Certified correlations of the spin-1 Heisenberg cross-coupled ladder

Each cell n ∈ ℤ has spins aₙ and bₙ of length 1 (ħ = 1), and

H = Σₙ [aₙ·aₙ₊₁ + bₙ·bₙ₊₁ + 0.25 aₙ·bₙ + aₙ·bₙ₊₁ + bₙ·aₙ₊₁].

Bound the mean of O = aₙ·aₙ₊₁, averaged over n, in every ground state, and then other correlations.

Bounds are rounded outwards (lower ones down, upper ones up). Widths come from the printed bounds.

The spectrum of O runs from −2 to 1. A matrix-product state of bond dimension χ = 48 has energy at most U = −4.5107 per cell. A ground state of H is a trial state for H + tΣₙO, so if that operator's energy is at least L(t), then t⟨O⟩ ≥ L(t) − U.

For t = 2, that operator is the sum of the translates of

K = 1.5 a₁·a₂ + 1.5 a₂·a₃ + 0.5 b₁·b₂ + 0.5 b₂·b₃ + 0.68 a₁·b₁ − 1.11 a₂·b₂ + 0.68 a₃·b₃ + 0.16 a₁·b₂ + 0.84 a₂·b₃ + 0.84 b₁·a₂ + 0.16 b₂·a₃.

The lowest sectors of K begin at −7.275 for total spin 0, −7.360 for 1 and −7.3721 for 2. So ⟨O⟩ ≥ (−7.373 + 4.5107)/2 ≥ −1.432.

For t = −1, take

K = 0.5 b₁·b₂ + 0.5 b₂·b₃ + 0.3 a₁·b₁ − 0.35 a₂·b₂ + 0.3 a₃·b₃ + 0.9 a₁·b₂ + 0.1 a₂·b₃ + 0.1 b₁·a₂ + 0.9 b₂·a₃.

The lowest sectors of K begin at −3.404 for total spin 0, −3.498 for 1 and −3.570 for 2. So ⟨O⟩ ≤ (−3.570 + 4.5107)/(−1) ≤ −0.940.

Averaged over translations, any state's density matrix on the consecutive sites a₁, b₁, a₂, b₂, a₃, b₃, a₄ (written a₁…a₄) has equal marginals on its first and last five spins. Minimizing the energy over all such matrices, at round values of t picked with hindsight from the optimization below, gives:

t | L(t) | ⟨O⟩
−2 | −3.587 | ≤ −0.461
−1 | −3.568 | ≤ −0.942
−0.5 | −4.139 | ≤ −0.743
2 | −7.372 | ≥ −1.431
5 | −11.529 | ≥ −1.404
10 | −18.704 | ≥ −1.420

With t optimized for each side, and shown rounded, the interval closes as follows. Each row rests on separate certificates, which are not printed. Widths are fractions of the operator's spectral range.

best cluster tried of each length, by L(0) | L(0) | best t (lower, upper) | ⟨O⟩ | width | time
a₁…b₂ | −5.75001 | 14.5, −1.55 | −1.983 to −0.308 | 56% | 0.5 s
a₁…a₃ | −5.115 | 19, −1.189 | −1.477 to −0.835 | 21% | 0.2 s
a₁…b₃ | −4.75001 | 4.39, −1.186 | −1.404 to −0.958 | 15% | 0.3 s
a₁…a₄ | −4.75001 | 4.4, −1.199 | −1.404 to −0.959 | 15% | 1 s

Without any U, a₁…a₄ allows −1.501 to 1; with U = −3.74999 (χ = 1), −1.484 to −0.340; with U = −4.108 (χ = 2), −1.460 to −0.627; with U = −4.425 (χ = 4), −1.420 to −0.888.

The same method bounds other means. The last two columns, from the density matrix that gives L(0) and from the trial state, are uncertified.

operator | spectral range | proved on a₁…a₄ | width | at L(0) | trial state
aₙ·aₙ₊₁ | 3 | −1.404 to −0.959 | 15% | −1.250 | −1.190
aₙ·bₙ | 3 | 0.831 to 1 | 5.6% | 1.000 | 1.000
(aₙ·bₙ)² | 3 | 1 to 1.169 | 5.6% | 1.000 | 1.000
(bₙ·aₙ₊₁)² | 3 | 1.770 to 2.857 | 36% | 2.286 | 2.206
bₙ·aₙ₊₂ | 3 | 0.656 to 1 | 11% | 1.000 | 0.867
bₙ·aₙ₊₃ | 3 | −1.568 to −0.468 | 37% | −1.250 | −0.769

These averages over n have consequences. The term 0.25 aₙ·bₙ has a positive mean energy, at least 0.207.